Weighted clusters for the spin-1 Heisenberg model on a bond-depleted body-centred cubic lattice, J = (0.2, 0.2, −1)

Spins 1 sit on an infinite body-centred cubic lattice with 1/4 of its bonds removed. Its 3D cell has four sites (A1 to A4), and A2(−1,0,1) is A2 shifted by (−1,0,1) cells. Each cell's twelve bonds form three symmetry classes:
class 1, J₁ = 0.2: A1–A2(−1,0,1), A1–A4, A2–A3, A3–A4(−1,0,−1) (making chains)
class 2, J₂ = 0.2: A1–A2(−1,0,0), A1–A4(0,−1,0), A2–A3(0,−1,0), A3–A4(−1,0,0) (making chains)
class 3, J₃ = −1: A1–A2, A1–A4(−1,−1,0), A2–A3(1,−1,0), A3–A4 (making chains)
H = Σ J Sᵢ·Sⱼ counts each bond once, with ħ = 1. Bound the ground-state energy per site, e.

Bounds are rounded outwards (lower ones down, upper ones up). Gaps and percentages come from the printed numbers.

Let c₁, c₂, c₃ be the means of ⟨S·S⟩ over each class. Then e = 0.2 c₁ + 0.2 c₂ − c₃. Adding angular momenta shows −c₃ ≥ −1 on a bond and 2c₁ + 2c₂ ≥ −5 on a four-arm star (A1, A4, A2(−1,0,0), A4(0,−1,0), A2(−1,0,1)). Multiplying by 1 and 0.1 and summing gives e ≥ −1.5000.

Any state bounds e from above. These repeat a unit along the given cell vectors, perhaps with commuting or disjoint gates on top, so that interval arithmetic can evaluate them on the infinite lattice.
optimized unit | repeated by | e ≤
eight unentangled spins | (2,0,0) (0,1,0) (0,0,1) | −1.4 + 10⁻⁶
eight spins with 24 commuting gates exp(−iθSᶻSᶻ), one a bond, in local axes | (2,0,0) (0,1,0) (0,0,1) | −1.4147
one 8-site cluster | (2,0,0) (0,1,0) (0,0,1) | −1.4082
one 8-site cluster joined by two 3-site and one 2-site gate | (2,0,0) (0,1,0) (0,0,1) | −1.4101

For Anderson's cluster bound, spread one cell's total couplings, 0.8 for c₁, 0.8 for c₂ and −4 for c₃, over the matching terms in a cluster, to make an operator W. Averaged over its symmetry copies, ⟨W⟩ = 4e in the ground state, so e ≥ λ/4 for its lowest eigenvalue λ. The weights can be tuned, and other terms added with weights that cancel over equivalent places, since neither changes that average. These are five of 38 clusters tried with tuned weights, each the best trade-off of bound and simplicity in its size range, except IV, picked as a weaker contrast:
I, A1 with four of its six neighbours and one further site: A1, A2(−1,0,0), A4(0,−1,0), A3(0,−1,0), A4, A2(−1,0,1)
II, A1 with four of its six neighbours and two further sites: A1, A2(−1,0,0), A4(0,−1,0), A4, A2(−1,0,1), A1(1,0,0), A1(−1,0,0)
III, A1 with four of its six neighbours and three further sites: A1, A2(−1,0,0), A4(0,−1,0), A3(0,−1,0), A4, A2(−1,0,1), A3, A3(0,−1,1)
IV, a square with four of its twelve neighbours: A1, A2, A3(0,−1,0), A4(0,−1,0), A3, A4, A1(0,−1,0), A2(0,−1,0)
V, A1 with its six neighbours and three further sites: A1, A2(−1,0,0), A4(0,−1,0), A3(0,−1,0), A2, A4(−1,−1,0), A4, A2(−1,0,1), A3, A3(0,−1,1)

The table has certified lower bounds on e, with the number of free weights in brackets. The gap is from a row's best bound to the best trial state's energy, relative to that energy's magnitude, 1.4147.
cluster | sites | bonds by class | equal weights | tuned weights | added pair terms | added four-site terms | gap | seconds
I | 6 | 2+2+2 | −1.4868 | none free | none free | none free | 5.1% | <0.1
II | 7 | 2+2+2 | −1.4821 | none free | none free | none free | 4.8% | <0.1
III | 8 | 2+2+4 | −1.4752 | −1.4749 (1) | −1.4745 (6) | none free | 4.2% | 0.4
IV | 8 | 4+2+4 | −1.5154 | −1.5109 (1) | −1.5109 (2) | none free | 6.8% | 0.4
V | 10 | 4+4+6 | −1.4739 | −1.4670 (4) | −1.4642 (18) | not run | 3.5% | 19
On V, tuned weights close 12% of the gap from −1.4739 and added pair terms 4.7%. The 7 sites of II beat the 8 of IV by 0.0288.

Number the sites of III from 1 to 8. Each row's terms share its weight evenly.
for | terms | equal weight | mean in a ground state of that W | tuned weight
c₁ | 1–5, 1–6 | 0.8 | −1.198 | 0.8
c₂ | 1–2, 1–3 | 0.8 | −1.227 | 0.8
c₃ | 2–4, 3–4 | −2 | 0.993 | −1.6
c₃ | 5–7, 6–8 | −2 | 0.988 | −2.4
For total Sᶻ = 4, 5, 6, 7, 8, W's lowest levels are −5.8996, −5.8996, −5.8996, −4.3074, −2.4000, and no other sector goes below the least of them. With these rounded weights, interval Cholesky factorization proves W ≥ −5.8996, so e ≥ −1.4749.

The best lower bound is the table's entry for V with added pair terms, whose certificate isn't printed. So −1.4642 ≤ e ≤ −1.4147, which is 0.0147 to 0.0642 below the unentangled state's −1.4. Quantum Monte Carlo on 1152 sites at temperature 1/20 gives an uncertified −1.4246 ± 0.0004, 80% of the way from the lower bound to the upper.
uncertified mean | optimum of cluster V | best trial state | difference × coefficient in e
c₁ | −1.1583 | −1.0639 | 0.0189
c₂ | −1.1869 | −1.0639 | 0.0246
c₃ | 0.9951 | 0.9892 | 0.0059
The last column adds up to 0.0494, which differs from cluster V's gap of 0.0495 owing to rounding.

Retuning cluster III, without added terms, at other values of J₂ gives these bounds, beside its uncertified means:
J₂ | e ≥ | c₁ | c₂ | c₃
−0.4 | −1.6557 | −1.30 | 1.00 | 1.00
−0.2 | −1.4567 | −1.31 | 0.99 | 1.00
0 | −1.2581 | −1.32 | 0.98 | 0.99
0.4 | −1.7323 | −1.09 | −1.32 | 0.99
0.6 | −2.0001 | −1.02 | −1.35 | 0.98
1 | −2.5540 | −0.90 | −1.41 | 0.97
Used as a trial state at another J₂, the original ground state has energy e + (c₂)(J₂ − 0.2), which can't be below that row's bound. Since e ≤ −1.4147, J₂ = 1 gives c₂ ≥ (−2.5540 + 1.4147)/0.8 ≥ −1.425 and J₂ = 0 gives c₂ ≤ (−1.2581 + 1.4147)/(−0.2) ≤ −0.783.